A donor in a square quantum well in a strong magnetic field

A unit charge sits at the origin, and the electron is kept to 0 < z < 2 by hard walls, with no image forces. In effective atomic units the nonrelativistic electron has H = ½(p + A)² − 25 − 1/r, with A = 25(−y, x, 0), so B = 50, and the lowest Landau level is at 0. In the 3D continuum, enclose E, the lowest level with L_z = −1.

Bounds, including those on constants and percentages, are rounded outwards (lower ones down, upper ones up), as are the least and greatest depths. Gaps and percentages come from the printed numbers.

Since 1/r ≤ 1/z, one-dimensional hydrogen gives E ≥ −1/2. Binding is measured from the empty well's lowest level, (1/8)π² ≈ 1.233701.

The Landau level n costs 50n. Let Vₙ(z) be the attraction's element between levels 0 and n. A unit charge at the origin has V₀ = 5·[(1 − 2ζ²)g + 2ζ]/2, with ζ = 5·|z| and g = √π exp(ζ²) erfc ζ. That peaks at ½√(25π) ≤ 4.44, where (Vₙ/V₀)² = 1/8, 3/64 and 25/1024 for n = 1, 2, 3, and falls as 1/|z| − 0.04/|z|³. On n ≥ 1, a computed matrix norm gives 1/r ≤ 0.73n√B, so the attraction and E use at most 0.73/√50 + 1.2338/50 ≤ 0.13 of those levels' cost. Completing the square on them puts E between the lowest levels of the 1D wells V₀ and
  W = V₀ + Y/0.87,  Y = Σ Vₙχₙ over all n ≥ 1.
Freezing z gives χₙ = Vₙ/(50n), and Schur's test allows the smoothed χₙ = (50n + ½p_z²)⁻¹Vₙ, taken on the whole line. The table's Y is summed from unrounded Vₙ.
z | axial attraction | V₀ | V₁ | V₂ | frozen Y | smoothed Y
0 | ∞ | 4.43 | 1.57 | 0.96 | 0.066 | 0.048
0.075 | 13.3 | 4.06 | 1.23 | 0.66 | 0.037 | 0.032
0.15 | 6.67 | 3.47 | 0.819 | 0.36 | 0.015 | 0.015
0.3 | 3.33 | 2.51 | 0.351 | 0.10 | 0.0026 | 0.0032
0.6 | 1.67 | 1.52 | 0.0880 | 0.012 | 1.6e-4 | 2.0e-4
1.5 | 0.667 | 0.655 | 0.00776 | 2.3e-4 | 1.2e-6 | 1.3e-6

The nodes of u″ = −q²u, q² = 2(depth + ε), count the levels below ε. Take ε = −0.02 with the frozen W's greatest depth in each step, and ε = 0.16 with V₀'s least. Start from u(0) = 0, and carry q and u′/u unrounded.
z | greatest | q | final u′/u | least | q | final u′/u
0 to 0.19 | 4.51 | 3.00 | 4.68 | 3.17 | 2.58 | 4.83
0.19 to 0.28 | 3.19 | 2.52 | 2.87 | 2.61 | 2.35 | 3.00
0.28 to 0.35 | 2.63 | 2.28 | 2.08 | 2.27 | 2.20 | 2.19
0.35 to 0.42 | 2.29 | 2.13 | 1.53 | 2 | 2.08 | 1.64
0.42 to 0.5 | 2.01 | 1.99 | 1.08 | 1.75 | 1.95 | 1.17
0.5 to 0.57 | 1.77 | 1.87 | 0.775 | 1.57 | 1.86 | 0.859
0.57 to 0.64 | 1.59 | 1.77 | 0.525 | 1.43 | 1.78 | 0.599
0.64 to 0.72 | 1.44 | 1.69 | 0.285 | 1.29 | 1.70 | 0.349
0.72 to 0.81 | 1.3 | 1.60 | 0.0512 | 1.16 | 1.62 | 0.106
0.81 to 0.9 | 1.17 | 1.52 | −0.156 | 1.05 | 1.56 | −0.112
0.9 to 1 | 1.07 | 1.45 | −0.374 | 0.96 | 1.50 | −0.342
1 to 1.14 | 0.964 | 1.37 | −0.677 | 0.851 | 1.42 | −0.660
1.14 to 1.3 | 0.854 | 1.29 | −1.07 | 0.75 | 1.35 | −1.07
1.3 to 1.5 | 0.753 | 1.21 | −1.74 | 0.653 | 1.28 | −1.80
1.5 to 2 | 0.656 | 1.13 | −108 | 0.495 | 1.14 | 219 (after a node)
With 0 and 1 nodes, −0.02 ≤ E ≤ 0.16.

With fine steps, and χ₁ to χ_N smoothed and used in the trial f(z)(|0⟩ + Σχₙ|n⟩):
N | lower | upper | gap/binding | seconds
0 | 0.07569 | 0.07632 | 0.054% | 0.08
1 | 0.07563 | 0.07604 | 0.035% | 0.08
3 | 0.07563 | 0.07602 | 0.034% | 0.08
10 | 0.07563 | 0.07602 | 0.034% | 0.09
Relative gaps use the electron's binding energy at the best upper bound, 1.157681. The adiabatic approximation, which keeps V₀ alone, has its level between 0.07622 and 0.07632. So the fine steps account for a gap of at most 0.0087%, and that approximation misses between 0.017% and 0.055% of the binding. The binding energy is overstated 1.50 times by 1/r ≤ 1/z.

The adiabatic state has ⟨V₀⟩ ≈ 1.22, ⟨z⟩ ≈ 0.91 and √⟨z²⟩ ≈ 0.980 (uncertified), and rms distance from the axis √(4/50) ≈ 0.283.

Varying L_z:
L_z | lower | upper
0 | 0.0033 | 0.0045
−1 | 0.07563 | 0.07602
−2 | 0.12788 | 0.12811
−3 | 0.16953 | 0.16969
−4 | 0.20441 | 0.20454
−5 | 0.23454 | 0.23465